Forces and potentials from energy bounds for ¹A′, ³A′ and ³A″ in Li₂H⁵⁺ (isosceles triangle with apex angle 120°, R = 0.6 bohr)

Two electrons move in the continuum around fixed nuclei: Li(1) and H are each a distance R from Li(2), at an angle of 120°, where R = 0.6. In atomic units Ĥ = h₁ + h₂ + 1/r₁₂, with h = −∇²/2 − 3/r_Li(1) − 3/r_Li(2) − 1/r_H. Energies omit the nuclear repulsion, 3/0.6 + 9/0.6 + 3/1.039 ≈ 22.887. The point group is Cs, with Li(1) at (0.39, 0, 0), Li(2) at (−0.20, −0.11, 0) and H at (−0.59, 0.34, 0). In each of the sectors ¹A′ (totally symmetric), ³A′ and ³A″ (transforming like z), the levels are E₀ ≤ E₁ ≤ …, with each multiplet counted once. What does an enclosure of E₀ prove about the exact state?

Bounds are rounded outwards (lower ones and ρ down, upper ones up), and the factor 2λ + 2c − s is rounded up. Relative widths come from the printed numbers.

Certified lower bounds on the levels of h include −11.725 (1a′), −7.223 (2a′), −5.162 (3a′), −4.898 (1a″), −4.169 (4a′), −2.740 (2a″) and −2.559 (3a″). Their sums bound the levels of Ĥ, as the repulsion is positive. Bazley's projection, 1/r₁₂ ≥ (Q r₁₂ Q)⁻¹ with Q spanned by the pairs of 21 orbitals, restores part of it:

sector | some low configurations without repulsion | Bazley's E₀ ≥ | Bazley's E₁ ≥
¹A′ | (1a′)² −23.450, 1a′ 2a′ −18.948, 1a′ 3a′ −16.887 | −21.583 | −17.161
³A′ | 1a′ 2a′ −18.948, 1a′ 3a′ −16.887, 1a′ 4a′ −15.894 | −17.746 | −15.844
³A″ | 1a′ 1a″ −16.623, 1a′ 2a″ −14.465, 1a′ 3a″ −14.284 | −15.592 | −13.779

A normalized ψ of K correlated Gaussians has λ = ⟨Ĥ⟩ and r = (Ĥ − λ)ψ. Even with half its kinetic energy, h is certified to stay above −16.7. So with T the electrons' kinetic energy and any s > 0, Ĥ + c ≥ (T + s)/2 for c = 33.4 + s/2. Given ρ ≤ E₁ and μ ≥ ⟨r|(Ĥ + c)⁻¹|r⟩, the weighted Temple inequality bounds λ − E₀ by ε = μ(ρ + c)/(ρ − λ). Where Bazley's bound on E₀ is closer, ε is the distance to that. The part χ of ψ orthogonal to the exact state lies above ρ and has ⟨χ|Ĥ − E₀|χ⟩ ≤ ε, so ‖χ‖² ≤ b = ε/(ρ − λ) and ⟨χ|T|χ⟩ ≤ τ = 2ε + (2λ + 2c − s)b. By hydrogen's inequality ⟨χ|1/r|χ⟩ ≤ ‖χ‖‖∇χ‖, its 1/r₁₂ is at most √(bτ), and its Σ1/r over both electrons twice that. For an operator A ≥ 0, √⟨A⟩ obeys the triangle inequality, so the exact mean lies between the two values (√⟨ψ|A|ψ⟩ ± √⟨χ|A|χ⟩)², once the larger is divided by 1 − b. Each step is rounded outwards, with μ covering the rounding of λ, and each ± has one more unit in its last digit for the rounding of the root before it.

¹A′ has ρ = −17.161, s = 5 and c = 35.9. Some smaller bases give:

K | λ | μ | ε | b | τ | √(T in ψ) ± √τ | exact T
32 | −21.4525 | 0.00773 | 0.0338 | 0.00788 | 0.256 | 3.284 ± 0.507 | [7.7, 14.5]
64 | −21.45500 | 0.000948 | 0.00414 | 0.000965 | 0.0314 | 3.284 ± 0.179 | [9.6, 12.1]
128 | −21.455306 | 0.000106 | 0.000463 | 0.000108 | 0.00351 | 3.2845 ± 0.0594 | [10.40, 11.19]

At K = 256 (46 s), λ = −21.4553395 and μ = 1.09×10⁻⁵. Rounding up, ε = 0.0000476, b = 0.0000476/4.2943395 = 1.11×10⁻⁵, τ = 2·0.0000476 + 23.89·1.11×10⁻⁵ = 0.000361 and √(bτ) = 6.34×10⁻⁵.

A | mean in ψ | its root ± √(bound in χ) | exact mean | relative width
T | 10.78801 | 3.2845 ± 0.0191 | [10.66, 10.92] | 2.4%
1/r₁₂ | 1.893608 | 1.37608 ± 0.00798 | [1.871, 1.916] | 2.4%
Σ1/r_Li(1) | 4.95024 | 2.2249 ± 0.0114 | [4.89, 5.01] | 2.4%
Σ1/r_Li(2) | 5.51029 | 2.3474 ± 0.0114 | [5.45, 5.57] | 2.2%
Σ1/r_H | 2.75540 | 1.6599 ± 0.0114 | [2.717, 2.794] | 2.8%

³A′ has ρ = −15.844, s = 5 and c = 35.9. Some smaller bases give:

K | λ | μ | ε | b | τ | √(T in ψ) ± √τ | exact T
32 | −17.715 | 0.0121 | 0.031 | 0.0166 | 0.583 | 3.536 ± 0.765 | [7, 19]
64 | −17.7194 | 0.00161 | 0.0173 | 0.00923 | 0.325 | 3.536 ± 0.572 | [8.7, 17.1]
128 | −17.72004 | 0.000162 | 0.00174 | 0.000928 | 0.0326 | 3.536 ± 0.182 | [11.2, 13.9]

At K = 256 (48 s), λ = −17.720100 and μ = 2.51×10⁻⁵. Rounding up, ε = 0.000269, b = 0.000269/1.876100 = 0.000144, τ = 2·0.000269 + 31.36·0.000144 = 0.00506 and √(bτ) = 0.000854.

A | mean in ψ | its root ± √(bound in χ) | exact mean | relative width
T | 12.50377 | 3.5361 ± 0.0713 | [12.0, 13.1] | 8.8%
1/r₁₂ | 1.19781 | 1.0944 ± 0.0294 | [1.13, 1.27] | 12%
Σ1/r_Li(1) | 4.75530 | 2.1807 ± 0.0415 | [4.57, 4.94] | 7.8%
Σ1/r_Li(2) | 4.77809 | 2.1859 ± 0.0415 | [4.59, 4.97] | 8.0%
Σ1/r_H | 2.82153 | 1.6797 ± 0.0415 | [2.68, 2.97] | 10%

³A″ has ρ = −13.779, s = 10 and c = 38.4. Some smaller bases give:

K | λ | μ | ε | b | τ | √(T in ψ) ± √τ | exact T
32 | −15.5637 | 0.00407 | 0.0283 | 0.0159 | 0.624 | 2.959 ± 0.791 | [4.7, 14.3]
64 | −15.5653 | 0.000828 | 0.0115 | 0.00644 | 0.253 | 2.960 ± 0.504 | [6.0, 12.1]
128 | −15.56558 | 0.000196 | 0.00271 | 0.00152 | 0.0597 | 2.960 ± 0.246 | [7.3, 10.3]

At K = 256 (66 s), λ = −15.565649 and μ = 4.21×10⁻⁵. Rounding up, ε = 0.000581, b = 0.000581/1.786649 = 0.000326, τ = 2·0.000581 + 35.67·0.000326 = 0.0128 and √(bτ) = 0.00205.

A | mean in ψ | its root ± √(bound in χ) | exact mean | relative width
T | 8.7593 | 2.960 ± 0.115 | [8.0, 9.5] | 17%
1/r₁₂ | 1.01640 | 1.0082 ± 0.0454 | [0.92, 1.12] | 20%
Σ1/r_Li(1) | 3.64799 | 1.9100 ± 0.0642 | [3.40, 3.90] | 14%
Σ1/r_Li(2) | 4.02131 | 2.0053 ± 0.0642 | [3.76, 4.29] | 13%
Σ1/r_H | 2.33349 | 1.5276 ± 0.0642 | [2.14, 2.54] | 17%

The total energy E is E₀ ∈ [λ − ε, λ] plus the centres' own [22.8867, 22.8868]. The virial theorem gives the force on a uniform stretch, −R dE/dR = E + ⟨T⟩:

state | E | E + ⟨T⟩ | dE/dR | the frame tends to
¹A′ | [1.4313, 1.4315] | [12.0913, 12.3515] | [−20.59, −20.15] | expand
³A′ | [5.1663, 5.1667] | [17.1663, 18.2667] | [−30.5, −28.6] | expand
³A″ | [7.3204, 7.3212] | [15.3204, 16.8212] | [−28.1, −25.5] | expand

The exact means are ordered (with overlapping ones in braces) as follows.
T: ³A″ < ¹A′ < ³A′
1/r₁₂: ³A″ < ³A′ < ¹A′
Σ1/r_Li(1): ³A″ < {³A′, ¹A′}
Σ1/r_Li(2): ³A″ < ³A′ < ¹A′
Σ1/r_H: ³A″ < {³A′, ¹A′}